Bose–Hubbard model on the hexagonal diamond lattice at filling 1

Each site of the infinite hexagonal diamond lattice (puckered honeycomb layers, joined by axial bonds) holds any number of bosons, n = b†b. A site has 3 layer bonds and 1 axial bond.
H = −Σ_layer K_ij − ¼ Σ_axial K_ij + Σ u_i, with K_ij = b_i†b_j + h.c. and u = 6n(n − 1).
Bound e, the lowest energy per site at mean density ⟨n⟩ = 1.

Bounds and percentage ranges are rounded outwards (lower ends down, upper ends up). Gaps and other percentages come from the printed numbers.

Anderson's bound writes H as a sum of overlapping cluster Hamiltonians h, each at least its lowest level. A chemical potential handles the density: replacing u by v = u − 0.4n shifts e by −0.4. Each h conserves N = Σ n, so small N can be diagonalized (levels at or near the minimum are rounded down, to certified floors). For the tail of large N, h is bounded by a sum of one-site floors, since ±K_ij ≤ n_i + n_j.
A layer bond has h = −K₁₂ + (4/13)(v₁ + v₂). On |1, 1⟩, |2, 0⟩ (symmetrized) it is [−16/65, −2; −2, 224/65]. For N = 0…2 the lowest levels are 0, −1.1231, −1.122. For whole n the floor is (24/13)n² − (193/65)n ≥ 3n − 296/65 on each end, so h ≥ 3N − 592/65, which is at least −0.1077 from N = 3 on.
An axial bond has 1/4 times the h of a layer bond.
So e ≥ 0.4 + 3/2 × (−1.1231) + 1/2 × (−0.2808) ≥ −1.426.

Trial states bound e from above. The best Gutzwiller product of one-site states that was found has probabilities P(0), P(1), … ≈ 0.106, 0.790, 0.102, 0.002, <0.001, … with |⟨b⟩| = 0.72. From its unrounded amplitudes, on-site energy 1.2948 and hopping −1.6636 give e ≤ −0.368. Products of clusters of 2 sites, holding 1/3 of the layer bonds, give −0.422. Those of 4 sites, holding 1/2 of the layer bonds, give −0.452. A pair gas starts from n = 1 everywhere, with energy 0. Exciting a bond to (|2, 0⟩ + |0, 2⟩)/√2 costs Δ = 12, with matrix element τ = 2 and 1/2 on layer and axial bonds. Let ψ be the square root of a distribution that excites disjoint bonds with weight y² each, y = 0.15 and 0.036. As ψ ≥ 0 and no off-diagonal element of H is positive, other hops can be dropped, and a bond that is excited with probability w adds at most w(Δ − 2τ/y). The monomer–dimer recursion gives w ≥ 0.02021 and 0.001142. With 3/2 and 1/2 bonds per site that adds at most −0.453, so e ≤ −0.453.

In the table, a cluster's bonds first have equal weights within a class, each with its share of its ends. Then each u, n and bond gets its own weight. The chemical potential is optimized for every entry. Sectors up to the listed N are certified one by one, on symmetric states, which hold the lowest level by Perron–Frobenius. A star is all the bonds at one site. A double star is a bond and every bond that touches it. An asterisk means that the tail's floor is reached, so a higher N could do better. Gaps from the reweighted bounds to −0.453 are relative to T = 0.824, the size of the retained hopping energy in the pair gas.
clusters | sites | N ≤ | states in the largest sector | e ≥ (equal) | e ≥ (reweighted) | gap | seconds
bonds | 2, 2 | 24 | 13 | −1.423 | −1.423 | 118% | 0.2
stars | 5 | 19 | 1914 | −0.869 | −0.816* | 44% | 2
hexagons | 6, 6 | 11 | 1120 | −0.904 | −0.887 | 53% | 0.7
double stars | 8, 8 | 17 | 58773 | −0.821 | −0.731* | 34% | 46

For the double stars, leaving the weights of n, of u or of the bonds unoptimized gives −0.780, −0.809 or −0.785. With all weights free, also making equivalent sites agree on every P(n) up to n = 4 gives −0.726. Thus −0.726 ≤ e ≤ −0.453, and the Gutzwiller bound is too high by 10% to 44% of T.

With the hopping scaled by s, using reweighted stars:
s | e ≥ | Gutzwiller e ≤ | its largest |⟨b⟩|
1/4 | −0.037 | 0.000 | 0
1/2 | −0.168 | 0.000 | 0
3/4 | −0.424 (limited by the tail) | −0.048 | 0.49
5/4 | −1.323 (limited by the tail) | −0.845 | 0.80
3/2 | −1.910 (limited by the tail) | −1.406 | 0.85
2 | −3.226 | −2.671 | 0.90
As e is concave in s, the true hopping energy at s = 1 is at least (−3.226 + 0.453)/1 = −2.773 and at most (−0.453 + 0.168)/0.5 = −0.57.